Projector identities for a valence-bond solid on an open chain of six sites

H is a sum over bonds i–j of polynomials in x = Sᵢ·Sⱼ (ħ = 1). Enclose its lowest eigenvalue E₀ for
  (a) spins 1/2, 3/2, 3/2, 3/2, 3/2, 1/2, with 4x on 1–2, 5–6; 16x² + 106x on 2–3, 4–5; 64x³ + 464x² + 972x on 3–4
  (b) spins 1, 2, 3/2, 3/2, 2, 1, with x on 1–2, 5–6; 2x² + 15x on 2–3, 4–5; 64x³ + 464x² + 973x on 3–4
  (c) spins 3/2, 2, 1, 1, 2, 3/2, with 2x on 1–2, 5–6; x² + 3x on 2–3, 4–5; x² + 2x on 3–4

Bounds are rounded outwards (lower ones down, upper ones up). Percentages come from the rounded numbers as printed.

(a) On a bond of total spin S, x = [S(S+1) − sᵢ(sᵢ+1) − sⱼ(sⱼ+1)]/2, which gives each term's whole spectrum:
bonds | S | x | term
1–2, 5–6 | 1, 2 | −5/4, 3/4 | −5, 3
2–3, 4–5 | 0, 1, 2, 3 | −15/4, −11/4, −3/4, 9/4 | −345/2, −341/2, −141/2, 639/2
3–4 | 0, 1, 2, 3 | −15/4, −11/4, −3/4, 9/4 | −495, −495, −495, 5265
The least values give E₀ ≥ 2·(−5) + 2·(−345/2) − 495 = −850.

Following Affleck, Kennedy, Lieb and Tasaki, split each spin s into 2s spins ½, put m singlets on each bond, and symmetrize each site. A bond then has S ≤ sᵢ + sⱼ − m. Expanding this state in coherent states shows that its ⟨x⟩ is (sᵢ + 1)(sⱼ + 1) times the mean of Ωᵢ·Ωⱼ for unit vectors with the weight Π(1 − Ωᵢ·Ωⱼ)ᵐ. On a bond in no loop, that mean is −m/(m + 2). In the valence-bond state,
  1–2, 5–6: m = 1 and S ≤ 1, so x = −5/4 and the term is −5
  2–3, 4–5: m = 2 and S ≤ 1, so (4x + 15)(4x + 11) = 16x² + 104x + 165 vanishes and the term is −165 + 2x, with ⟨x⟩ = (5/2)·(5/2)·(−1/2) = −25/8
  3–4: m = 1 and S ≤ 2, so (4x + 15)(4x + 11)(4x + 3) = 64x³ + 464x² + 972x + 495 vanishes and the term is −495
This gives ⟨H⟩ = 2·(−5) + 2·(−685/4) − 495 = −1695/2 = −847.5.

Hence −850 ≤ E₀ ≤ −847.5, a gap of 10% of the combined range of the leftover multiples of x (24). Numerically (uncertified) E₀ ≈ −847.5163, so the lower bound has over 99% of the slack.

(b) The spectra are
bonds | S | x | term
1–2, 5–6 | 1, 2, 3 | −3, −1, 2 | −3, −1, 2
2–3, 4–5 | 1/2, 3/2, 5/2, 7/2 | −9/2, −3, −1/2, 3 | −27, −27, −7, 63
3–4 | 0, 1, 2, 3 | −15/4, −11/4, −3/4, 9/4 | −1995/4, −1991/4, −1983/4, 21069/4
The least values give E₀ ≥ 2·(−3) + 2·(−27) − 1995/4 = −2235/4 = −558.75.

In the valence-bond state,
  1–2, 5–6: m = 2 and S ≤ 1, so x = −3 and the term is −3
  2–3, 4–5: m = 2 and S ≤ 3/2, so (2x + 9)(x + 3) = 2x² + 15x + 27 vanishes and the term is −27
  3–4: m = 1 and S ≤ 2, so (4x + 15)(4x + 11)(4x + 3) = 64x³ + 464x² + 972x + 495 vanishes and the term is −495 + x, with ⟨x⟩ = (5/2)·(5/2)·(−1/3) = −25/12
This gives ⟨H⟩ = 2·(−3) + 2·(−27) − 5965/12 = −6685/12 ≤ −557.0833.

Hence −558.75 ≤ E₀ ≤ −557.0833, a gap of 28% of the combined range of the leftover multiples of x (6). Numerically E₀ ≈ −557.1804, so the lower bound has 94% of the slack.

(c) The spectra are
bonds | S | x | term
1–2, 5–6 | 1/2, 3/2, 5/2, 7/2 | −9/2, −3, −1/2, 3 | −9, −6, −1, 6
2–3, 4–5 | 1, 2, 3 | −3, −1, 2 | 0, −2, 10
3–4 | 0, 1, 2 | −2, −1, 1 | 0, −1, 3
The least values give E₀ ≥ 2·(−9) + 2·(−2) − 1 = −23.

In the valence-bond state,
  1–2, 5–6: m = 3 and S ≤ 1/2, so x = −9/2 and the term is −9
  2–3, 4–5: m = 1 and S ≤ 2, so (x + 3)(x + 1) = x² + 4x + 3 vanishes and the term is −3 − x, with ⟨x⟩ = 2·3·(−1/3) = −2
  3–4: m = 1 and S ≤ 1, so (x + 2)(x + 1) = x² + 3x + 2 vanishes and the term is −2 − x, with ⟨x⟩ = 2·2·(−1/3) = −4/3
This gives ⟨H⟩ = 2·(−9) + 2·(−1) − 2/3 = −62/3 ≤ −20.6666.

Hence −23 ≤ E₀ ≤ −20.6666, a gap of 18% of the combined range of the leftover multiples of x (13). Numerically E₀ ≈ −21.0499, so the lower bound has 84% of the slack.